Local energies for the quantum dimer model on a graph of twelve sites and 15 bonds

The bonds ⟨ij⟩ are 1–2, 1–3, 2–4, 3–4, 3–5, 4–6, 4–7, 5–7, 5–8, 6–9, 7–9, 7–10, 8–10, 9–11, 11–12. The states are the coverings of all sites by disjoint bonds. Each way of re-pairing two dimers has amplitude −t, and adds v to the energy of the covering that allows it. Enclose the lowest eigenvalue E₀ for
  (a) t = 3; v = −2
  (b) t = 3; v = 5
  (c) t = 1; v = 5

Bounds are rounded outwards (lower ones down, upper ones up). Percentages come from the rounded numbers as printed.

(a) No off-diagonal element is positive, so by Perron–Frobenius some ground state is nonnegative and has every symmetry. The amplitudes are ψ₁ on [1–2 3–4 5–7 6–9 8–10 11–12], ψ₂ on [1–2 3–4 5–8 6–9 7–10 11–12], ψ₃ on [1–2 3–5 4–6 7–9 8–10 11–12], ψ₄ on [1–2 3–5 4–7 6–9 8–10 11–12], ψ₅ on [1–3 2–4 5–7 6–9 8–10 11–12], ψ₆ on [1–3 2–4 5–8 6–9 7–10 11–12]. On the amplitudes, H acts as
  (Hψ)₁ = −6ψ₁ − 3ψ₂ − 3ψ₄ − 3ψ₅
  (Hψ)₂ = −3ψ₁ − 4ψ₂ − 3ψ₆
  (Hψ)₃ = −2ψ₃ − 3ψ₄
  (Hψ)₄ = −3ψ₁ − 3ψ₃ − 4ψ₄
  (Hψ)₅ = −3ψ₁ − 4ψ₅ − 3ψ₆
  (Hψ)₆ = −3ψ₂ − 3ψ₅ − 4ψ₆
The row sums are −15, −10, −5, −10, −10, −10, so E₀ ≥ −15 (Gershgorin).

For any positive ψ, the lowest level is a weighted average of the entry-by-entry ratios Hψ/ψ, as the overlap of ψ with that nonnegative ground state shows. So the least ratio is a lower bound (Barta), while ⟨H⟩ is an upper bound. ψ = (6, 4, 1, 3, 4, 4) gives Hψ = (−69, −46, −11, −33, −46, −40), with ratios −11.5, −11.5, −11, −11, −11.5, −10. The least gives E₀ ≥ −23/2 = −11.5, and ⟨H⟩ = (−414 − 184 − 11 − 99 − 184 − 160)/(36 + 16 + 1 + 9 + 16 + 16) = −526/47 ≤ −11.1914.

ψ = (19, 12, 3, 9, 12, 10) gives Hψ = (−213, −135, −33, −102, −135, −112), with ratios of about −11.21, −11.25, −11, −11.33, −11.25, −11.2. The least gives E₀ ≥ −34/3 ≥ −11.3334, and ⟨H⟩ = (−4047 − 1620 − 99 − 918 − 1620 − 1120)/(361 + 144 + 9 + 81 + 144 + 100) = −9424/839 ≤ −11.2324.

ψ = (76, 48, 12, 37, 48, 40) gives Hψ = (−855, −540, −135, −412, −540, −448), with ratios of about −11.25, −11.25, −11.25, −11.14, −11.25, −11.2. The least gives E₀ ≥ −45/4 = −11.25, and ⟨H⟩ = (−64980 − 25920 − 1620 − 15244 − 25920 − 17920)/(5776 + 2304 + 144 + 1369 + 2304 + 1600) ≤ −11.2324.

Hence −11.25 ≤ E₀ ≤ −11.2324, a gap of 0.34% of the trial energy's depth below the best unsymmetrized configuration (at −6). Numerically (uncertified) E₀ ≈ −11.2326, so the lower bound has 99% of the slack.

(b) Now
  (Hψ)₁ = 15ψ₁ − 3ψ₂ − 3ψ₄ − 3ψ₅
  (Hψ)₂ = −3ψ₁ + 10ψ₂ − 3ψ₆
  (Hψ)₃ = 5ψ₃ − 3ψ₄
  (Hψ)₄ = −3ψ₁ − 3ψ₃ + 10ψ₄
  (Hψ)₅ = −3ψ₁ + 10ψ₅ − 3ψ₆
  (Hψ)₆ = −3ψ₂ − 3ψ₅ + 10ψ₆
The row sums are 6, 4, 2, 4, 4, 4, so E₀ ≥ 2.

ψ = (1, 1, 3, 2, 1, 1) gives Hψ = (3, 4, 9, 8, 4, 4), with ratios 3, 4, 3, 4, 4, 4. The least gives E₀ ≥ 3, and ⟨H⟩ = (3 + 4 + 27 + 16 + 4 + 4)/(1 + 1 + 9 + 4 + 1 + 1) = 58/17 ≤ 3.4118.

ψ = (5, 4, 19, 11, 4, 4) gives Hψ = (18, 13, 62, 38, 13, 16), with ratios of about 3.6, 3.25, 3.26, 3.45, 3.25, 4. The least gives E₀ ≥ 13/4 = 3.25, and ⟨H⟩ = (90 + 52 + 1178 + 418 + 52 + 64)/(25 + 16 + 361 + 121 + 16 + 16) = 618/185 ≤ 3.3406.

ψ = (18, 14, 75, 42, 14, 13) gives Hψ = (60, 47, 249, 141, 47, 46), with ratios of about 3.33, 3.36, 3.32, 3.36, 3.36, 3.54. The least gives E₀ ≥ 3.32, and ⟨H⟩ = (1080 + 658 + 18675 + 5922 + 658 + 598)/(324 + 196 + 5625 + 1764 + 196 + 169) = 9197/2758 ≤ 3.3347.

Hence 3.32 ≤ E₀ ≤ 3.3347, a gap of 0.88% of the trial energy's depth below the best unsymmetrized configuration (at 5). Numerically E₀ ≈ 3.3342, so the lower bound has 97% of the slack.

(c) Now
  (Hψ)₁ = 15ψ₁ − ψ₂ − ψ₄ − ψ₅
  (Hψ)₂ = −ψ₁ + 10ψ₂ − ψ₆
  (Hψ)₃ = 5ψ₃ − ψ₄
  (Hψ)₄ = −ψ₁ − ψ₃ + 10ψ₄
  (Hψ)₅ = −ψ₁ + 10ψ₅ − ψ₆
  (Hψ)₆ = −ψ₂ − ψ₅ + 10ψ₆
The row sums are 12, 8, 4, 8, 8, 8, so E₀ ≥ 4.

ψ = (1, 1, 4, 1, 1, 1) gives Hψ = (12, 8, 19, 5, 8, 8), with ratios 12, 8, 4.75, 5, 8, 8. The least gives E₀ ≥ 19/4 = 4.75, and ⟨H⟩ = (12 + 8 + 76 + 5 + 8 + 8)/(1 + 1 + 16 + 1 + 1 + 1) = 39/7 ≤ 5.5715.

ψ = (1, 1, 19, 4, 1, 1) gives Hψ = (9, 8, 91, 20, 8, 8), with ratios of about 9, 8, 4.79, 5, 8, 8. The least gives E₀ ≥ 91/19 ≥ 4.7894, and ⟨H⟩ = (9 + 8 + 1729 + 80 + 8 + 8)/(1 + 1 + 361 + 16 + 1 + 1) = 614/127 ≤ 4.8347.

ψ = (2, 1, 81, 16, 1, 1) gives Hψ = (12, 7, 389, 77, 7, 8), with ratios of about 6, 7, 4.80, 4.81, 7, 8. The least gives E₀ ≥ 389/81 ≥ 4.8024, and ⟨H⟩ = (24 + 7 + 31509 + 1232 + 7 + 8)/(4 + 1 + 6561 + 256 + 1 + 1) ≤ 4.8047.

Hence 4.8024 ≤ E₀ ≤ 4.8047, a gap of 1.2% of the trial energy's depth below the best unsymmetrized configuration (at 5). Numerically E₀ ≈ 4.80369, so the lower bound has 56% of the slack.